Building the Kantorovich potential of three electrons on 7 sites of a triangular lattice

A finite lattice model has three electrons, at most one per site. Along two unit vectors at 60°, the sites are A (0,0), B (1,0), C (2,0), D (3,0), E (1,1), F (2,1), G (0,2):

  A B C D
     E F
    G

The Coulomb pair energy 60/r is rounded to w = 60, 35, 30, 23, 20 at squared distances r² = 1, 3, 4, 7, 9. The mean occupations are ρ = A 0.1, B 0.3, C 0.6, D 0.9, E 0.3, F 0.6, G 0.2. A plan is a mixture of configurations (lists of occupied sites) with these means, and V is the least mean repulsion of any plan. No quantum state with these occupations has less.

The pair energies are
   B  C  D  E  F  G
A 60 30 20 35 23 30
B    60 30 60 35 35
C       60 60 60 30
D          35 60 23
E             60 60
F                35

Given any potential u on the sites, call a configuration's repulsion minus its sum of u its net energy. If c is the lowest of the 35 net energies, averaging gives V ≥ c + Σ u_i ρ_i. Start from the Hartree potential Σ_{j≠i} w_ij ρ_j, rounded: u = A 84, B 115, C 135, D 98, E 137, F 128, G 91. The lowest is ACF, with c = 113 − 84 − 135 − 128 = −234, so V ≥ −234 + 348.2 = 114.2.

If every lowest configuration has at most k electrons in a set S, but ρ(S) > k, raising u on S by δ gains δ(ρ(S) − k), until a fuller configuration ties. Each step scans many sets for an S with a large gain. It lists the configurations that are lowest, then one that ties with them soonest and its present net energy.
1. S = CD has ρ = 1.5 but gets 1 from ACF. CDE has 2 there, at 155 − 135 − 98 − 137 = −215, so δ = 19. Now u = (84, 115, 154, 117, 137, 128, 91), c = −253, V ≥ 123.7.
2. S = DF has ρ = 1.5 but gets 1 from ACF, CDE. BDF has 2 there, at 125 − 115 − 117 − 128 = −235, so δ = 18. Now u = (84, 115, 154, 135, 137, 146, 91), c = −271, V ≥ 132.7.
3. S = CDF has ρ = 2.1 but gets 2 from ACF, BDF, CDE. CDF has 3 there, at 180 − 154 − 135 − 146 = −255, so δ = 16. Now u = (84, 115, 170, 151, 137, 162, 91), c = −303, V ≥ 134.3.
4. S = G has ρ = 0.2 but gets none from ACF, BDF, CDE, CDF. CDG has 1 there, at 113 − 170 − 151 − 91 = −299, so δ = 4. Now u = (84, 115, 170, 151, 137, 162, 95), c = −303, V ≥ 135.1.
5. S = ADEFG has ρ = 2.1 but gets 2 from ACF, BDF, CDE, CDF, CDG. DEF has 3 there, at 155 − 151 − 137 − 162 = −295, so δ = 8. Now u = (92, 115, 170, 159, 145, 170, 103), c = −319, V ≥ 135.9.

The lowest configurations can now be mixed into ρ, and such a plan attains the bound:
probability | configuration | repulsion | sum of u
0.3 | BDF | 30 + 35 + 60 = 125 | 444
0.2 | CDE | 60 + 60 + 35 = 155 | 474
0.2 | CDG | 60 + 30 + 23 = 113 | 432
0.1 | ACF | 30 + 23 + 60 = 113 | 432
0.1 | CDF | 60 + 60 + 60 = 180 | 499
0.1 | DEF | 35 + 60 + 60 = 155 | 474
Hence V = 0.3·125 + 0.2·155 + 0.2·113 + 0.1·113 + 0.1·180 + 0.1·155 = 135.9, which is 38.22 below the mean field, Σ_{i<j} w_ij ρ_i ρ_j = 174.12. Relative to that 38.22, the gap was 57% initially, 32% after step 1, 4.2% after step 3 and 2.1% after step 4.